Five particles with anharmonic springs in two dimensions: the lowest level of each permutation symmetry

Five particles of equal mass move in the two-dimensional continuum at zero total momentum, with H = Σpᵢ²/2m + Σv(rᵢⱼ) over 10 pairs and v(r) = r² + 0.1 r⁴. Units are ħ = m = 1. Functions of their positions are sorted by Young diagrams, from the symmetric [5] to the antisymmetric [1,1,1,1,1]. Bound the bottom E of the spectrum for each diagram. Which orderings follow?

Bounds and ranges are rounded outwards (lower ends down, upper ends up). Gaps come from the printed numbers.

Pairs. At zero total momentum H is the sum over pairs of ap² + v with a = 2/5 (Hall–Post), so an even pair is above that operator's lowest even level, and an odd pair above its lowest odd one. These are at least 1.336 and 2.734. On average, even pairs outnumber odd ones by the diagram's content, Σ(column − row).
Stars. H is also half the sum, over each choice of a central particle, of the others moving independently around it in ap² + v with a = 1/4 (Lévy-Leblond). They must fill its levels as if each column of the diagram were one kind of fermion. Let Fₙ be the sum of the lowest n states; labels such as 1p count the levels within a partial wave. A column of length n then contributes [(5 − n)Fₙ + nFₙ₋₁]/2. The lowest states are at or above 1.045 (1s), 2.131 (1p ×2) and 3.254 (1d ×2).
diagram | content | even, odd pairs | pairs: E ≥
[5] | 10 | 10, 0 | 13.36
[4,1] | 5 | 7.5, 2.5 | 16.85
[3,2] | 2 | 6, 4 | 18.95
[3,1,1] | 0 | 5, 5 | 20.35
[2,2,1] | −2 | 4, 6 | 21.74
[2,1,1,1] | −5 | 2.5, 7.5 | 23.84
[1,1,1,1,1] | −10 | 0, 10 | 27.34
Stars beat pairs for none of these; for [1,1,1,1,1] they give 2.5 F₄ ≥ 21.40.

Upper bounds come from one determinant for each column, a product that has exactly that symmetry because the columns fill nested sets of oscillator orbitals, the lowest being exp(−r²/2s), filled in the order x, y, xx, xy, …. With Q quanta, their internal kinetic energy is (Q + 4)/2s, and their potential energy is a sum of Talmi integrals Iₖ, the means of v in the densities r²ᵏ exp(−r²/2s). As v is convex in r², any tangent α + λr² lies below it, and that solvable problem bounds E from the same side (envelope theory). The gap to the best lower bound is relative to the trial state's kinetic energy.
diagram | Q | ⟨V⟩ | s | E ≤ | envelope: E ≥ | gap
[5] | 0 | 10I₀ | 0.285 | 13.37 | 13.02 | 0.14%
[4,1] | 1 | (15/2)I₀ + (5/2)I₁ | 0.281 | 16.87 | 16.39 | 0.22%
[3,2] | 2 | (23/4)I₀ + (7/2)I₁ + (3/4)I₂ | 0.277 | 20.42 | 19.80 | 5.7%
[3,1,1] | 2 | 5I₀ + 5I₁ | 0.278 | 20.37 | 19.80 | 0.19%
[2,2,1] | 3 | (7/2)I₀ + (11/2)I₁ + I₂ | 0.275 | 23.93 | 23.24 | 5.4%
[2,1,1,1] | 4 | (19/8)I₀ + (15/2)I₁ − (17/8)I₂ + (9/4)I₃ | 0.27 | 27.64 | 26.73 | 6.1%
[1,1,1,1,1] | 6 | (79/8)I₁ − (19/4)I₂ + (39/8)I₃ | 0.265 | 34.92 | 33.81 | 5.9%

What follows. The bounds order 20 of the 21 pairs of diagrams, through chains of these steps: [5] is below [4,1]; [4,1] is below [3,2] and [3,1,1]; [3,2] and [3,1,1] are below [2,2,1]; [2,2,1] is below [2,1,1,1]; [2,1,1,1] is below [1,1,1,1,1]. The step from [5] to [4,1] costs between 3.480 and 3.510.